Critical couplings of the well e^(−r) + 4e^(−8r), from Birman–Schwinger traces

In the continuum in three dimensions, H = −∇² − g v(r) (ħ = 1, mass ½), with v(r) = e^(−r) + 4e^(−8r). Bound states with ℓ = 0 appear at couplings g₁ < g₂ < …. Bound the first two from the sums Tₙ = Σⱼ gⱼ⁻ⁿ, then repeat for v multiplied by e^(−r) and for v multiplied by r.

Bounds are rounded outwards (lower ones down, upper ones up). Percentages come from the printed numbers.

At zero energy the reduced radial function obeys f″ = −g v f. Starting from f(∞) = 1, it is regular when the Jost function D(g) = f(0) vanishes. In f = Σ(−g)ⁿfₙ, with f₀ = 1, each fₙ₊₁ is v fₙ integrated twice from infinity. With D = Σ(−g)ⁿdₙ:

v f₀ = e^(−r) + 4e^(−8r)
f₁ = e^(−r) + e^(−8r)/16
d₁ = 1 + 1/16 = 17/16 = 1.0625
v f₁ = e^(−2r) + 65e^(−9r)/16 + e^(−16r)/4
f₂ = e^(−2r)/4 + 65e^(−9r)/1296 + e^(−16r)/1024
d₂ = 1/4 + 65/1296 + 1/1024 = 24977/82944 ≈ 0.3011309
v f₂ = e^(−3r)/4 + 1361e^(−10r)/1296 + 16721e^(−17r)/82944 + e^(−24r)/256
f₃ = e^(−3r)/36 + 1361e^(−10r)/129600 + 16721e^(−17r)/23970816 + e^(−24r)/147456
d₃ = 1/36 + 1361/129600 + 16721/23970816 + 1/147456 ≈ 0.03898366
d₄ ≈ 0.002877478, d₅ ≈ 0.0001369539, d₆ ≈ 4.547090×10⁻⁶

Decimals are shown rounded, and later steps use unrounded values. D is the determinant Π(1 − g/gⱼ) of a positive kernel, so T₁ = d₁, T₂ = d₁T₁ − 2d₂, and so on by Newton's identities:

T₂ = 289/256 − 24977/41472 = 21841/41472 ≈ 0.5266445
T₃ = 371297/663552 − 424609/1327104 + 373788049/3196108800 = 31655609/88780800 ≈ 0.3565592
T₄ ≈ 0.3788441 − 0.1585889 + 0.04142014 − 0.01150991 ≈ 0.2501654
T₅ ≈ 0.1765878, T₆ ≈ 0.1247948

Positivity means Tₙ^(−1/n) < g₁ < Tₙ₋₁/Tₙ. By Bonferroni's inequalities, the first zero of D cut off at order n is a lower bound for odd n and an upper one for even n. A validated node count gives 1.41461812 < g₁ < 1.41461813, and brackets give each printed bound's relative error, from the middle of that interval.

n | Tₙ^(−1/n) | Tₙ₋₁/Tₙ | zero at order n
1 | 0.94 (34%) | none | 0.94 (34%)
2 | 1.377 (2.7%) | 2.02 (43%) | none
3 | 1.4102 (0.31%) | 1.478 (4.5%) | 1.390 (1.7%)
4 | 1.41397 (0.046%) | 1.426 (0.80%) | 1.4165 (0.13%)
5 | 1.41451 (0.0076%) | 1.4167 (0.15%) | 1.414533 (0.0060%)
6 | 1.414600 (0.0013%) | 1.41503 (0.029%) | 1.4146211 (0.00021%)

Four traces also define a 2×2 Ritz problem, (T₁ − gT₂)(T₃ − gT₄) = (T₂ − gT₃)², or g² − 16.91033g + 21.99699 = 0. Its roots G₁ ≈ 1.42005 and G₂ ≈ 15.4903 give g₁ ≤ 1.4201, 2.1 times closer than T₃/T₄, and g₂ ≤ 15.50. Taking G₂⁻⁴ ≈ 0.0000174 out of T₄ raises that trace's bound from 1.413979 to g₁ ≥ 1.414004, which removes 3.9% of its error. Taking G₁⁻² ≈ 0.49590 out of T₂ gives g₂ ≥ 5.70, which is 18% below the node count's g₂ ≈ 6.9268.

For v multiplied by e^(−r):
v f₀ = e^(−2r) + 4e^(−9r)
f₁ = e^(−2r)/4 + 4e^(−9r)/81
d₁ = 1/4 + 4/81 = 97/324 ≈ 0.2993827
v f₁ = e^(−4r)/4 + 85e^(−11r)/81 + 16e^(−18r)/81
f₂ = e^(−4r)/64 + 85e^(−11r)/9801 + 4e^(−18r)/6561
d₂ = 1/64 + 85/9801 + 4/6561 = 1265497/50808384 ≈ 0.02490725
v f₂ = e^(−6r)/64 + 11161e^(−13r)/156816 + 28024e^(−20r)/793881 + 16e^(−27r)/6561
f₃ = e^(−6r)/2304 + 11161e^(−13r)/26501904 + 3503e^(−20r)/39694050 + 16e^(−27r)/4782969
d₃ = 1/2304 + 11161/26501904 + 3503/39694050 + 16/4782969 ≈ 0.0009467625
d₄ ≈ 0.00002046633
T₂ = 9409/104976 − 1265497/25404192 = 1011481/25404192 ≈ 0.03981552
T₃ ≈ 0.0119200772 − 0.0074567994 + 0.0028402876 ≈ 0.007303565
T₄ ≈ 0.002186561 − 0.0009916949 + 0.0002834443 − 0.00008186533 ≈ 0.001396445
Then g² − 56.36376g + 266.2767 = 0, so 5.1731 ≤ g₁ ≤ 5.205 and, from T₂, 18.5 ≤ g₂ ≤ 51.2.

For v multiplied by r:
v f₀ = r e^(−r) + 4r e^(−8r)
f₁ = (2 + r)e^(−r) + (1/64 + r/16)e^(−8r)
d₁ = 2 + 1/64 = 129/64 = 2.015625
v f₁ = (2r + r²)e^(−2r) + (513r/64 + 65r²/16)e^(−9r) + (r/16 + r²/4)e^(−16r)
f₂ = (7/8 + r + r²/4)e^(−2r) + (1799/69984 + 5657r/46656 + 65r²/1296)e^(−9r) + (7/131072 + r/2048 + r²/1024)e^(−16r)
d₂ = 7/8 + 1799/69984 + 7/131072 ≈ 0.9007593
d₃ ≈ 0.1734367, d₄ ≈ 0.01854115
T₂ = 16641/4096 − 258206669/143327232 ≈ 2.261226
T₃ ≈ 4.557783 − 1.815593 + 0.5203101 ≈ 3.262500
T₄ ≈ 6.575976 − 2.036820 + 0.3495833 − 0.07416462 ≈ 4.814575
Then g² − 9.579237g + 6.021515 = 0, so 0.67509 ≤ g₁ ≤ 0.6764 and, from T₂, 3.64 ≤ g₂ ≤ 8.91.

In these two cases node counts give g₁ ≈ 5.1767 and 0.67520, and g₂ ≈ 22.516 and 4.2673, so g₂/g₁ goes from 4.90 to 4.35 and 6.32. Bargmann's 1/T₁ now falls short of g₁ by 35% and 27%, and T₂^(−1/2) by 3.2% and 1.5%.